A two-dimensional negative trion: a lower bound from the local energy, built term by term

Particles 1, 2 and 3 move in the xy plane with masses 1, 1 and 0.5 and charges −1, −1 and 1, and their centre of mass is at rest. The distances of 1 and 2 from 3 are a and b, and from each other u. Throughout, ∇² stands for Σ∇ᵢ²/mᵢ and ∇f·∇g for Σ∇ᵢf·∇ᵢg/mᵢ, summed over the moving particles. E is the ground-state energy. In units with ħ = 1, in which the Coulomb energy of unit charges at unit distance is 1,
  H = −∇²/2 + V, with V = −1/a − 1/b + 1/u.
A large variational calculation gives E ≈ −0.75909 (computed), and the continuum starts at −2/3. The task is to prove a lower bound without a basis set.

Use Hylleraas's coordinates s = a + b, t = a − b and u. Let p = ab, and let c = (a² + b² − u²)/(2ab) be the cosine of the angle at 3. So V = 1/u − s/p, and the configurations are |t| ≤ u ≤ s. The lowest state is unique and has no nodes, so it is a function of s, t and u that is even in t. With Δ = ∇²,
  |∇s|² = 6 + 4c, |∇t|² = 6 − 4c, |∇u|² = 2, ∇s·∇t = 0, ∇s·∇u = s(1 − c)/u, ∇t·∇u = t(1 + c)/u, Δs = 3s/p, Δt = −3t/p, Δu = 2/u.

The local energy of φ = exp(−S) is
  W = Hφ/φ = V + ΔS/2 − |∇S|²/2.
For any state ψ of this form, integration by parts gives ⟨ψ|H − W|ψ⟩ = ∫|∇ψ − ψ∇φ/φ|²/2 ≥ 0, so E ≥ inf W (Barta's inequality). Here S must be finite inside the region. It may have cusps, but no kink across a surface, which would add a delta function to W. W is concave in the coefficients of S, so optimizing them is a convex problem with one constraint for each configuration, and only a few constraints are active. Adding a multiple of f to S changes W at the rate Δf/2 − ∇S·∇f. It can raise the best bound by at most its coefficient times the sum of these rates, weighted by the active constraints' Lagrange multipliers. Limits are for ε → 0⁺. Where W diverges, the constraint is that its leading coefficient is not negative, and the rates are those of that coefficient. The rates use the printed coefficients. Multipliers and optimized values are only computed. The multipliers add up to 1, apart from those where W diverges, and negligible ones are left out. “Proved” means that W ≥ the bound, with its denominators cleared, was verified rigorously for all configurations by Bernstein subdivision. Proved bounds are rounded down, and the gaps and their percentages come from the bounds and E as printed.

Start with S = αs + βu, for which
  W = (β + 1)/u − 3α² − β² − αβs(1 − c)/u + (3α − 2)s/(2p) − 2α²c.
With β = 0 and α = 0.67, E ≥ −2.25 is proved, which leaves a gap of 1.5 to the computed E.
At the optimum, the active constraints are:
  (1) s = 2/ε, t = 1/ε, u = 1/ε (both far away, in line on the same side of 3): W → −5α² − β², multiplier 1
  (2) s = 2 + ε, t = 2, u = 2 (particle 2 at 3, in line on the same side of 3): εW → 3α − 2, multiplier 2.2

Each new term comes from a scan of simple ones, with constants sized from the variational wave function. Every candidate in turn is added, with all the coefficients roughly optimized, and one is picked by how much of the gap it closes, with a penalty for a long Δf. The other candidates shown are sampled afterwards, favouring those that gain, but leaving out any that beat it or nearly tie. Pairs of the candidates shown are tried too, though some may be skipped. A pair is kept only if it looks clearly better than those tried that include the term picked and have no tiny coefficient. The search also tries dropping a term that it added earlier, or changing any constant in it. These tries are reported only when they are adopted.

Round 1. About 90 candidates are tried for a term γf, including these:
  f = a²/(10 + a) + b²/(10 + b), Δf = 12/(10 + a) − 15a/(10 + a)² + 6a²/(10 + a)³ + 12/(10 + b) − 15b/(10 + b)² + 6b²/(10 + b)³.
  f = t²/s, Δf = 4(3 − 2c)/s + 4t²(3 + 2c)/s³ − 9t²/(sp).
  f = u²/(20 + s)², Δf = 8/(20 + s)² + 8s(c − 1)/(20 + s)³ − 6su²/(p(20 + s)³) + 12u²(3 + 2c)/(20 + s)⁴.
  f = ln(3 + s − u), Δf = −2/(u(3 + s − u)) + 3s/(p(3 + s − u)) − 4(2 + c)/(3 + s − u)² + 2s(1 − c)/(u(3 + s − u)²).
  f = st²/(s² + t²), Δf = 4s(s⁶ − 12s⁴t² + 4s⁴u² − 7s²t⁴ − 16s²t²u² + 6t⁶ + 12t⁴u²)/((s² + t²)³(s² − t²)).
With all the coefficients optimized again:
  f | rates at (1), (2) | weighted sum | best γ | bound
  a²/(10 + a) + b²/(10 + b) | −6.7, 0 | −6.7 | −0.88 | −1.40
  t²/s | 1.7, −9 | −18 | −0.046 | −1.71
  u²/(20 + s)² | 0, −0.0023 | −0.0051 | no gain (meaning under about 1% of what is left to gain)
  ln(3 + s − u) | 0, 1 | 2.2 | no gain
  st²/(s² + t²) | 0.80, −1.5 | −2.5 | −0.089 | −2.01
Keep a²/(10 + a) + b²/(10 + b), so that S = αs + βu + γ(a²/(10 + a) + b²/(10 + b)).
With γ = −0.9, β = 0.3 and α = 0.74, E ≥ −1.41 is proved, which leaves a gap of 0.65.
At the optimum, the active constraints are:
  (1) s = 2.7, t = 2.04, u = 2.04 (in line on the same side of 3): multiplier 0.89
  (2) s = 1/ε + 0.84, t = 1/ε, u = 1/ε + 0.84 (particle 1 far away, in line on opposite sides of 3): multiplier 0.11
Constraint (2) lies on s = 1/ε + ℓ, t = 1/ε, u = 1/ε + ℓ for some ℓ, where
  W → (3α − 2)/ℓ + 6γ/(10 + 0.5ℓ) − 15γℓ/(4(10 + 0.5ℓ)²) + 3γℓ²/(4(10 + 0.5ℓ)³) − (α + β + γ/2 + γℓ/(2(10 + 0.5ℓ)) − γℓ²/(8(10 + 0.5ℓ)²))² − 5(γ/2 − γℓ/(2(10 + 0.5ℓ)) + γℓ²/(8(10 + 0.5ℓ)²))².

Round 2. About 90 candidates are tried for a term δf, including these:
  f = t²/(30 + t²), Δf = 4(3 − 2c)/(30 + t²) − 6t²/(p(30 + t²)) + 20t²(2c − 3)/(30 + t²)² + 6t⁴/(p(30 + t²)²) + 16t⁴(3 − 2c)/(30 + t²)³.
  f = 1/(10 + s + u), Δf = −2/(u(10 + s + u)²) − 3s/(p(10 + s + u)²) + 8(2 + c)/(10 + s + u)³ + 4s(1 − c)/(u(10 + s + u)³).
  f = u²/(s + u), Δf = 2(4s³ − s²u + 2su² − 3t²u − 8u³)/((s + u)²(s² − t²)).
  f = t²/s.
  f = u²/(2 + s)³, Δf = 8/(2 + s)³ + 12s(c − 1)/(2 + s)⁴ − 9su²/(p(2 + s)⁴) + 24u²(3 + 2c)/(2 + s)⁵.
  f = ln(1 + u), Δf = 2/(u(1 + u)) − 2/(1 + u)².
  f = u/(2 + s), Δf = 2/(u(2 + s)) + 2s(c − 1)/(u(2 + s)²) − 3su/(p(2 + s)²) + 4u(3 + 2c)/(2 + s)³.
With all the coefficients optimized again:
  f | rates at (1), (2) | weighted sum | best δ | bound
  t²/(30 + t²) | −0.42, 0 | −0.37 | −0.99 | −1.14
  1/(10 + s + u) | 0.0048, 0 | 0.0043 | 14 | −1.36
  u²/(s + u) | 0.70, −1.4 | 0.47 | 0.66 | −1.20
  t²/s | −3.4, −1.3 | −3.2 | −0.073 | −1.21
  u²/(2 + s)³ | 0.14, 0 | 0.12 | 2.8 | −1.16
  ln(1 + u) | −0.060, 0 | −0.053 | −0.75 | −1.38
  u/(2 + s) | 0.26, 0 | 0.23 | 1.6 | −1.12
Keep u/(2 + s), so that S = αs + βu + γ(a²/(10 + a) + b²/(10 + b)) + δu/(2 + s).
With δ = 1.6, γ = −1, β = −0.1 and α = 0.88, E ≥ −1.14 is proved, which leaves a gap of 0.38.
At the optimum, the active constraints are:
  (1) s = 3.27, t = 2.01, u = 2.01 (in line on the same side of 3): multiplier 0.73
  (2) s = 2.2, t = 1.8, u = 2.2 (in line on opposite sides of 3): multiplier 0.23
  (3) s = 91.5, t = 90, u = 91.5 (in line on opposite sides of 3): multiplier 0.04

Round 3. About 90 candidates are tried for a term ηf, including these:
  f = t²/(5 + u²), Δf = 4(3 − 2c)/(5 + u²) − 6t²/(p(5 + u²)) − 8t²(2 + c)/(5 + u²)² + 16t²u²/(5 + u²)³.
  f = t²/(1 + u), Δf = 4(3 − 2c)/(1 + u) − 6t²/(p(1 + u)) − 2t²(3 + 2c)/(u(1 + u)²) + 4t²/(1 + u)³.
  f = ln(30 + t²), Δf = 4(3 − 2c)/(30 + t²) − 6t²/(p(30 + t²)) + 8t²(2c − 3)/(30 + t²)².
  f = ln(10 + s + u), Δf = 2/(u(10 + s + u)) + 3s/(p(10 + s + u)) − 4(2 + c)/(10 + s + u)² + 2s(c − 1)/(u(10 + s + u)²).
  f = u²/(2 + s), Δf = 8/(2 + s) + 4s(c − 1)/(2 + s)² − 3su²/(p(2 + s)²) + 4u²(3 + 2c)/(2 + s)³.
  f = t²/(30 + t²).
With all the coefficients optimized again:
  f | rates at (1), (2), (3) | weighted sum | best η | bound
  t²/(5 + u²) | −1.0, −0.74, 0.060 | −0.90 | −0.20 | −1.01
  t²/(1 + u) | −2.7, −2.4, 5.0 | −2.3 | −0.090 | −0.99
  ln(30 + t²) | −0.19, −0.34, 0.050 | −0.21 | −0.82 | −1.02
  ln(10 + s + u) | −0.15, 0.37, 0.0059 | −0.024 | −2.0 | −1.09
  u²/(2 + s) | 1.25, −2.90, −2.35 | 0.15 | 0.036 | −1.12
  t²/(30 + t²) | −0.18, −0.36, 0.00017 | −0.21 | −0.75 | −1.02
Keep t²/(1 + u), so that S = αs + βu + γ(a²/(10 + a) + b²/(10 + b)) + δu/(2 + s) + ηt²/(1 + u).
With η = −0.09, δ = 0.8, γ = −0.5, β = −0.1 and α = 0.674, E ≥ −1 is proved, which leaves a gap of 0.24.
At the optimum, the active constraints are:
  (1) s = 3.5, t = 1.7, u = 2.2 (54° apart as seen from 3): multiplier 0.84
  (2) s = 1.4, t = 0.95, u = 1.4 (in line on opposite sides of 3): multiplier 0.16
  (3) s = 0.4 + ε, t = 0.4, u = 0.4 (particle 2 at 3, in line on the same side of 3): εW → 3α − 5δ/24 − 12η/7 − 2, multiplier 0.17

Round 4. About 90 candidates are tried for a term ζf, including these:
  f = u/(5 + s), Δf = 2/(u(5 + s)) + 2s(c − 1)/(u(5 + s)²) − 3su/(p(5 + s)²) + 4u(3 + 2c)/(5 + s)³.
  f = t²/(s + u), Δf = 4(3 − 2c)/(s + u) − 6t²/(p(s + u)) − 2t²(3 + 2c)/(u(s + u)²) − 3st²/(p(s + u)²) + 4st²(1 − c)/(u(s + u)³) + 8t²(2 + c)/(s + u)³.
  f = u²/(3 + u), Δf = 8/(3 + u) − 10u/(3 + u)² + 4u²/(3 + u)³.
  f = u²/(30 + s²), Δf = 8/(30 + s²) + 8s²(c − 1)/(30 + s²)² − 4u²(3 + 2c)/(30 + s²)² − 6s²u²/(p(30 + s²)²) + 16s²u²(3 + 2c)/(30 + s²)³.
  f = t²u/(2 + s)², Δf = 2t²(3 + 2c)/(u(2 + s)²) + 4u(3 − 2c)/(2 + s)² − 6t²u/(p(2 + s)²) + 4st²(c − 1)/(u(2 + s)³) − 6st²u/(p(2 + s)³) + 12t²u(3 + 2c)/(2 + s)⁴.
  f = ln(10 + a²) + ln(10 + b²), Δf = 12/(10 + a²) − 12a²/(10 + a²)² + 12/(10 + b²) − 12b²/(10 + b²)².
With all the coefficients optimized again:
  f | rates at (1), (2), (3) | weighted sum | best ζ | bound
  u/(5 + s) | 0.097, −0.36, −0.041 | 0.017 | 0.97 | −0.983
  t²/(s + u) | 0.47, 0.30, −3.8 | −0.20 | no gain
  u²/(3 + u) | 0.24, −0.12, 0 | 0.18 | 0.62 | −0.925
  u²/(30 + s²) | 0.092, −0.045, −0.00042 | 0.070 | 0.63 | −0.956
  t²u/(2 + s)² | 0.56, −0.28, −0.19 | 0.39 | 0.044 | −0.984
  ln(10 + a²) + ln(10 + b²) | −0.21, 0.98, 0 | −0.020 | no gain
Keep u²/(3 + u), so that S = αs + βu + γ(a²/(10 + a) + b²/(10 + b)) + δu/(2 + s) + ηt²/(1 + u) + ζu²/(3 + u).
With ζ = 0.6, η = −0.09, δ = 1, γ = −0.5, β = −0.6 and α = 0.69, E ≥ −0.933 is proved, which leaves a gap of 0.17.
At the optimum, the active constraints are:
  (1) s = 4.76, t = 2.5, u = 2.74 (32° apart as seen from 3): multiplier 0.67
  (2) s = 1/ε + 2.5, t = 1/ε, u = 1/ε + 2.5 (particle 1 far away, in line on opposite sides of 3): multiplier 0.28
  (3) s = 1.5, t = 1.2, u = 1.5 (in line on opposite sides of 3): multiplier 0.05
  (4) s = 0.9 + ε, t = 0.9, u = 0.9 (particle 2 at 3, in line on the same side of 3): εW → 3α − 270δ/841 − 54η/19 − 2, multiplier 0.42

Round 5. Try other constants in the term t²/(1 + u), written as t²/(k + u):
  k = 0.2: −0.879
  k = 0.5: −0.889
  k = 3: −1.025
  k = 5: −1.053
Keep k = 0.2, so that S = αs + βu + γ(a²/(10 + a) + b²/(10 + b)) + δu/(2 + s) + ηt²/(0.2 + u) + ζu²/(3 + u).
With ζ = 1.1, η = −0.07, δ = 1, γ = −0.44, β = −0.99 and α = 0.671, E ≥ −0.883 is proved, which leaves a gap of 0.12.
At the optimum, the active constraints are:
  (1) s = 5.51, t = 3.51, u = 3.65 (27° apart as seen from 3): multiplier 0.61
  (2) s = 52, t = 50, u = 52 (in line on opposite sides of 3): multiplier 0.24
  (3) s = 1.59, t = 1.3, u = 1.59 (in line on opposite sides of 3): multiplier 0.11
  (4) s = 0.6, t = 0, u = 0.6 (in line on opposite sides of 3): multiplier 0.04
  (5) s = 1/ε + ε, t = 0, u = ε (particles 1 and 2 together, both far away): εW → β + 1, multiplier 0.0045

Round 6. About 90 candidates are tried for a term κf, including these:
  f = ln(20 + s), Δf = 3s/(p(20 + s)) − 2(3 + 2c)/(20 + s)².
  f = t²/s.
  f = t²/(s + u).
  f = t²/(20 + u²), Δf = 4(3 − 2c)/(20 + u²) − 6t²/(p(20 + u²)) − 8t²(2 + c)/(20 + u²)² + 16t²u²/(20 + u²)³.
  f = t²/(5 + u²).
  f = ln(2 + s), Δf = 3s/(p(2 + s)) − 2(3 + 2c)/(2 + s)².
  f = t²/(2 + s), Δf = 4(3 − 2c)/(2 + s) − 6t²/(p(2 + s)) − 3st²/(p(2 + s)²) + 4t²(3 + 2c)/(2 + s)³.
With all the coefficients optimized again:
  f | rates at (1), (2), (3), (4), (5) | weighted sum | best κ | bound
  ln(20 + s) | −0.106, 0.00465, 0.484, 0.455, 0 | 0.0079 | 1.9 | −0.875
  t²/s | 1.1, 3.0, −13, 17, 0 | 0.64 | 0.0031 | −0.877
  t²/(s + u) | −0.0062, 1.9, −4.5, 8.3, 0 | 0.29 | 0.0088 | −0.877
  t²/(20 + u²) | −0.20, 0.11, −0.46, 0.49, 0 | −0.13 | −0.12 | −0.869
  t²/(5 + u²) | −0.42, 0.11, −1.3, 1.9, 0 | −0.30 | −0.067 | −0.866
  ln(2 + s) | −0.42, 0.0061, 2.8, 3.5, 0 | 0.19 | 0.21 | −0.858
  t²/(2 + s) | 0.40, 2.9, −4.2, 3.8, 0 | 0.63 | 0.025 | −0.869
Keep ln(2 + s), so that S = αs + βu + γ(a²/(10 + a) + b²/(10 + b)) + δu/(2 + s) + ηt²/(0.2 + u) + ζu²/(3 + u) + κ ln(2 + s).
With κ = 0.2, ζ = 1.1, η = −0.083, δ = 1, γ = −0.34, β = −0.99 and α = 0.608, E ≥ −0.86 is proved, which leaves a gap of 0.10.

In all, S = 0.608s − 0.99u − 0.34(a²/(10 + a) + b²/(10 + b)) + u/(2 + s) − 0.083t²/(0.2 + u) + 1.1u²/(3 + u) + 0.2 ln(2 + s)
gives E ≥ −0.86. The gap is 6.8% of the first one, and 110% of the binding energy. Optimized, all the terms give −0.858, and leaving out one that was added earlier would give:
  without a²/(10 + a) + b²/(10 + b): −0.942
  without u/(2 + s): −0.97
  without t²/(0.2 + u): −1.05
  without u²/(3 + u): −0.98